Temple and Schur bounds for Mn₆ as a ring of 6 with second-neighbour bonds

Sites 1, 2, 4, 5 are Mn³⁺ (s = 2); sites 3, 6 are Mn⁴⁺ (s = 3/2). H = Σ J Sᵢ·Sⱼ over 12 bonds (model values, cm⁻¹):
J = 44 on 2–3
J = 40 on 1–3, 1–6, 2–6, 3–4, 4–6, 5–6
J = 30 on 3–5
J = 10 on 1–2, 4–5
J = −4 on 1–5, 2–4
Bound E(S), the lowest energy of total spin S, and find the ground state's spin.

Bounds are rounded outwards (lower ones down, upper ones up), and the squared elements w and the terms of Schur's sum are rounded up. Errors and differences come from the printed numbers.

With S(…) summing spins, H is H₀ = 10 S₁·S₂ + 10 S₄·S₅ − 4 S(1,2)·S(4,5) + 40 S(1,2,4,5)·S(3,6) plus V = 4 S₁·S₄ + 4 S₂·S₃ + 4 S₂·S₅ − 10 S₃·S₅. If S(1,2), S(4,5), S(1,2,4,5) and S(3,6) have spins a, b, c and d, H₀ has Kambe's levels ε = 7 a(a+1) + 7 b(b+1) − 22 c(c+1) − 20 d(d+1) + 20 S(S+1) − 120. Piece by piece,
  4 S₂·S(3,5) ≥ −4×2×(7/2 + 1) = −36
  4 S₁·S₄ ≥ −4×2×(2 + 1) = −24
  −10 S₃·S₅ ≥ −10×(3/2)×2 = −30
So V ≥ −36 − 24 − 30 = −90.

By Weyl, a sector's nth level is at least its nth ε − 90; ρ is this bound for n = 2. Its first Kambe state has ⟨H⟩ = η ≥ E, where each bond of V adds J × projection factors × the dot product of the groups it joins. V's squared elements w to other states follow from 6j symbols, and only nonzero ones are listed. Temple gives E ≥ η − Σw/(ρ − η) if η < ρ. The Schur complement gives E ≥ L if L < ρ and Σ w/(ε − 90 − L) ≤ η − L.

S = 5, 160 multiplets: (a, b, c, d) = (4, 4, 8, 3) at ε = −1064, (3, 4, 7, 3) at −768, (4, 3, 7, 3) at −768, (4, 4, 7, 3) at −712, …
  η = −1064 + 4×(1/2)×(1/2)×16 + 4×(1/4)×(1/2)×(−27) + 4×(1/2)×(1/2)×16 − 10×(1/2)×(1/4)×(−27) = −1011.75, and ρ = −858.
  To (3, 4, 7, 3) at −768: w = 4²×17/32 = 8.5
  To (4, 3, 7, 3) at −768: w = 10²×17/32 = 53.125
  To (4, 4, 7, 3) at −712: w = (4 + 10)²×17/64 < 52.07
  To (3, 4, 7, 2) at −648: w = 4²×17/20 = 13.6
  To (4, 3, 7, 2) at −648: w = 10²×17/20 = 85
  To (4, 4, 7, 2) at −592: w = (4 + 10)²×17/40 = 83.3
  Temple: E ≥ −1011.75 − 295.595/153.75 ≥ −1013.673.
  Schur: L = −1013.005 works, as 8.5/155.005 + 53.125/155.005 + 52.07/211.005 + 13.6/275.005 + 85/275.005 + 83.3/331.005 ≤ 0.0549 + 0.3428 + 0.2468 + 0.0495 + 0.3091 + 0.2517 = 1.2548 ≤ 1.255.

S = 4, 200 multiplets: (a, b, c, d) = (3, 4, 7, 3) at ε = −968, (4, 3, 7, 3) at −968, (4, 4, 7, 3) at −912, (3, 3, 6, 3) at −716, …
  η = −968 + 4×(1/2)×(1/2)×12 + 4×(3/14)×(1/2)×(−24) + 4×(1/2)×(1/2)×12 − 10×(1/2)×(2/7)×(−24) = −920. The lowest ε is degenerate, so Weyl's E ≥ −1058 stands.

S = 3, 216 multiplets: (a, b, c, d) = (3, 3, 6, 3) at ε = −876, (2, 4, 6, 3) at −862, (4, 2, 6, 3) at −862, (3, 4, 6, 3) at −820, …
  η = −876 + 4×(1/2)×(1/2)×9 + 4×(1/4)×(1/2)×(−21) + 4×(1/2)×(1/2)×9 − 10×(1/2)×(1/4)×(−21) = −842.25, and ρ = −952.
  To (2, 4, 6, 3) at −862: w = (4 + 4)²×12/7 < 109.72
  To (4, 2, 6, 3) at −862: w = (4 + 4)²×12/7 < 109.72
  To (3, 4, 6, 3) at −820: w = (2×4 − 2×4 − 10)²×21/64 < 32.813
  To (4, 3, 6, 3) at −820: w = (2×4 + 4 − 2×4)²×21/64 = 5.25
  To (4, 4, 6, 3) at −764: w = (4 + 4)²×15/112 < 8.5715
  To (2, 3, 5, 3) at −654: w = 4²×117/154 < 12.156
  To (3, 2, 5, 3) at −654: w = 10²×117/154 < 75.975
  To (3, 3, 5, 3) at −612: w = (4 + 10)²×117/704 < 32.574
  To (3, 4, 5, 3) at −556: w = 10²×15/4928 < 0.30439
  To (4, 3, 5, 3) at −556: w = 4²×15/4928 < 0.048702
  To (2, 3, 5, 2) at −534: w = 4²×117/77 < 24.312
  To (3, 2, 5, 2) at −534: w = 10²×117/77 < 151.95
  To (3, 3, 5, 2) at −492: w = (4 + 10)²×117/352 < 65.148
  To (3, 4, 5, 2) at −436: w = 10²×15/2464 < 0.60877
  To (4, 3, 5, 2) at −436: w = 4²×15/2464 < 0.097403
  Temple fails, as η ≥ ρ.
  Schur: L = −954.004 works, as 109.72/2.004 + 109.72/2.004 + 32.813/44.004 + 5.25/44.004 + 8.5715/100.004 + 12.156/210.004 + 75.975/210.004 + 32.574/252.004 + 0.30439/308.004 + 0.048702/308.004 + 24.312/330.004 + 151.95/330.004 + 65.148/372.004 + 0.60877/428.004 + 0.097403/428.004 ≤ 54.7505 + 54.7505 + 0.74569 + 0.11931 + 0.08572 + 0.05789 + 0.36178 + 0.12926 + 0.00099 + 0.00016 + 0.07368 + 0.46045 + 0.17513 + 0.00143 + 0.00023 = 111.71272 ≤ 111.754.

Diagonalization certifies −1012.58712 ≤ E(5) ≤ −1012.58711. Errors from that upper end, relative to η − E ≈ −1011.75 + 1012.58711 = 0.83711, with Schur and Ritz keeping the lowest Kambe states exactly:
  Weyl: ≥ −1154 (16893%)
  Temple: ≥ −1013.673 (130%)
  1 state: ≥ −1013.005 (50%), ≤ −1011.75 (100%)
  3 states: ≥ −1012.847 (31%), ≤ −1011.975 (73%)
  6 states: ≥ −1012.656 (8.2%), ≤ −1012.392 (23%)
  10 states: ≥ −1012.58755 (0.053%), ≤ −1012.5845 (0.31%)
  16 states: ≥ −1012.58738 (0.032%), ≤ −1012.5854 (0.20%)

For other spins Weyl gives E(6) ≥ −914 from (4, 4, 8, 3), E(2) ≥ −864 from (2, 3, 5, 3), E(1) ≥ −766 from (2, 2, 4, 3), and no less for the rest. That leaves S = 4 and 5 open. With every sector diagonalized, E(5) ≤ −1012.58711 and any other spin has E ≥ −937.6444, so 5 is lowest, by at least 74.94271 cm⁻¹.